Bounds on ground-state correlations in the spinless t–V model on a chain with triangles, four-rings and four sites per cell at n = 1/2

Spinless fermions move on an infinite one-dimensional lattice with sites A, B, C and D in each cell. Each cell's bonds, with the far end's cell offset in brackets, are of five types:
  α: A–C, B–D
  β: A–D, B–C
  γ: C–D
  δ: B–A(1)
  ζ: D–C(1)
Coordination numbers are 3 for A and B, and 4 for C and D.

  H = Σ_bonds [−t T_ij + V q_i q_j],

with T_ij = c†_i c_j + h.c. and q_i = n_i − ½. Here t = 1 and V = 1. There are n = 1/2 fermions per site, or 2 per cell, and e is the ground-state energy per site. What can be proved about ⟨q(C0) q(D0)⟩ and ⟨T(A0,D0)⟩ and about other local means, in any ground state averaged over the translations and point symmetries of H? Sites are named by position, so B1 is site B of cell 1.

Bounds and proved ranges are rounded outwards (lower ends down, upper ends up), and a tiny safety margin can shift even round values. Percentages and ratios come from the printed numbers.

The state's expectation values (moments) have the given density, and obey four more kinds of constraint. Minimizing and maximizing a mean over all symmetric moments that do so is a semidefinite program, whose dual certifies the range.

Positivity: ⟨O†O⟩ ≥ 0 for every O on one bond, and for all linear combinations of the following. Operators are taken from windows: those of radius 0 to 3, counted in bonds, around the sites A0 C0 D0 hold 3, 7, 12 and 16 sites. The largest supplies c_i. That of radius 1 supplies n_i; c†_i c_j; c_i c_j; q_i c_j; q_i c_l. Here a pair i, j is a bond; l is two bonds from i. Adjoints are included. Positivity is also imposed for all O on the sites B0 C0 D0 A1 C1. These involve 487 moments and give e ≥ −0.9033.

Energy: a ground state lies below every trial state. Uncorrelated sites, filled at random, have energy 0. A Hartree–Fock state in a doubled cell (densities that differ by up to 0.14 on equivalent sites) gives e ≤ −0.8594. Matrix-product states of bond dimension 16, 40 and 100 give e ≤ −0.8699, −0.8730 and −0.8735. So the moments' energy is held below −0.8735.

Stationarity: ⟨[H, O]⟩ = 0 for every number-conserving O. A search among O of low degree gave 19 independent equations with no new moments, raising the bound to −0.9032. Examples follow.
O = c†_i c_j − h.c., with i = C1, j = A1, gives after merging equivalent terms
  −2⟨q(A1)⟩ + 2⟨q(C1)⟩ − ⟨T(A1,B1)⟩ − ⟨T(A1,D1)⟩ + ⟨T(C1,D1)⟩ + ⟨q(B1) T(A1,C1)⟩ − ⟨q(B0) T(A1,C1)⟩ + ⟨q(D0) T(A1,C1)⟩ = 0.
From the best trial state's unrounded means these terms are about −0.04724, −0.04724, 0.16451, −0.50084, 0.38529, 0.06472, −0.03223 and 0.01304, with sum 0.00001. Without stationarity, the moments found at the lowest and highest ⟨q(C0) q(D0)⟩ make it 0.23 and −0.16.
O = c†_i c_j − h.c., with i = D1, j = A1, gives after merging equivalent terms
  −2⟨q(A1)⟩ + 2⟨q(C1)⟩ − ⟨T(A1,B1)⟩ − ⟨T(A1,C1)⟩ + ⟨T(C1,D1)⟩ − ⟨T(A1,C2)⟩ + ⟨T(B0,D1)⟩ + ⟨q(B1) T(A1,D1)⟩ + ⟨q(C2) T(A1,D1)⟩ − ⟨q(B0) T(A1,D1)⟩ = 0.
From the best trial state's unrounded means these terms are about −0.05, −0.05, 0.16, −0.26, 0.39, −0.06, −0.09, 0.04, −0.03 and −0.05, which cancel to two decimals. Without stationarity, the moments found at the lowest and highest ⟨q(C0) q(D0)⟩ make it 0.14 and −0.07.

Stability: the state is a ground state of H − μN for some chemical potential μ, so ⟨O†[H − μN, O]⟩ ≥ 0. This is imposed for linear combinations of one-site operators from the window of radius 1. Since μ is unknown, they have to conserve N. For Hermitian O it is the sum rule ⟨[O, [H, O]]⟩ ≥ 0:
  O = q(C1) gives ⟨T(A1,C1)⟩ + ⟨T(B1,C1)⟩ + ⟨T(C1,D1)⟩ + ⟨T(D0,C1)⟩ ≥ 0.

The table has the proved ranges as constraints are added, and then as some are weakened again.
constraints | ⟨q(C0) q(D0)⟩ | ⟨T(A0,D0)⟩ | seconds
single bonds and energy | −0.250 to 0.250 | −1.000 to 1.000 | <0.1
positivity and energy | −0.140 to 0.085 | 0.306 to 0.703 | 0.7
+ stationarity | −0.126 to 0.063 | 0.359 to 0.630 | 0.7
+ stability | −0.126 to 0.063 | 0.359 to 0.630 | 0.7
all four, with the mean-field ceiling −0.8594 | −0.144 to 0.075 | 0.311 to 0.659 | 0.8
no energy ceiling | −0.250 to 0.250 | −0.177 to 0.775 | 0.7
no energy ceiling and no stability | −0.250 to 0.250 | −0.742 to 0.775 | 0.6
For ⟨q(C0) q(D0)⟩, stationarity narrows the range by 16%. With no ceiling it is 2.6 times as wide. For ⟨T(A0,D0)⟩, stationarity narrows the range by 32%. With no ceiling it is 3.5 times as wide, and there stability cuts 37% of the range.

With all constraints, the proved ranges are these, beside uncertified values.
mean | bonds apart | proved range | best trial state | mean field
⟨q(A0)⟩ | 0 | −0.043 to 0.086 | 0.024 | 0.028
⟨q(C0)⟩ | 0 | −0.086 to 0.043 | −0.024 | −0.028
⟨T(A0,D0)⟩ | 1 | 0.359 to 0.630 | 0.501 | 0.511
⟨T(A0,C0)⟩ | 1 | 0.092 to 0.460 | 0.260 | 0.252
⟨T(B0,A1)⟩ | 1 | 0.379 to 0.788 | 0.618 | 0.633
⟨T(C0,D0)⟩ | 1 | 0.134 to 0.640 | 0.385 | 0.410
⟨T(D0,C1)⟩ | 1 | 0.293 to 0.641 | 0.482 | 0.481
⟨T(C0,C1)⟩ | 2 | −0.332 to 0.063 | −0.159 | −0.152
⟨T(B0,D1)⟩ | 2 | −0.214 to 0.051 | −0.091 | −0.098
⟨q(C0) q(D0)⟩ | 1 | −0.126 to 0.063 | −0.035 | −0.038
⟨q(A0) q(C0)⟩ | 1 | −0.117 to 0.014 | −0.043 | −0.022
⟨q(A0) q(D0)⟩ | 1 | −0.158 to −0.029 | −0.083 | −0.071
⟨q(B0) q(A1)⟩ | 1 | −0.187 to −0.047 | −0.120 | −0.104
⟨q(D0) q(C1)⟩ | 1 | −0.166 to −0.011 | −0.080 | −0.060
⟨q(C0) q(C1)⟩ | 2 | −0.108 to 0.084 | −0.006 | −0.009
⟨q(B0) q(C1)⟩ | 2 | −0.044 to 0.081 | 0.018 | 0.001

The ranges exclude none of the mean-field values. The energy itself is known to 3.4% of the 0.8735 gained over the uncorrelated sites: −0.9032 ≤ e ≤ −0.8735.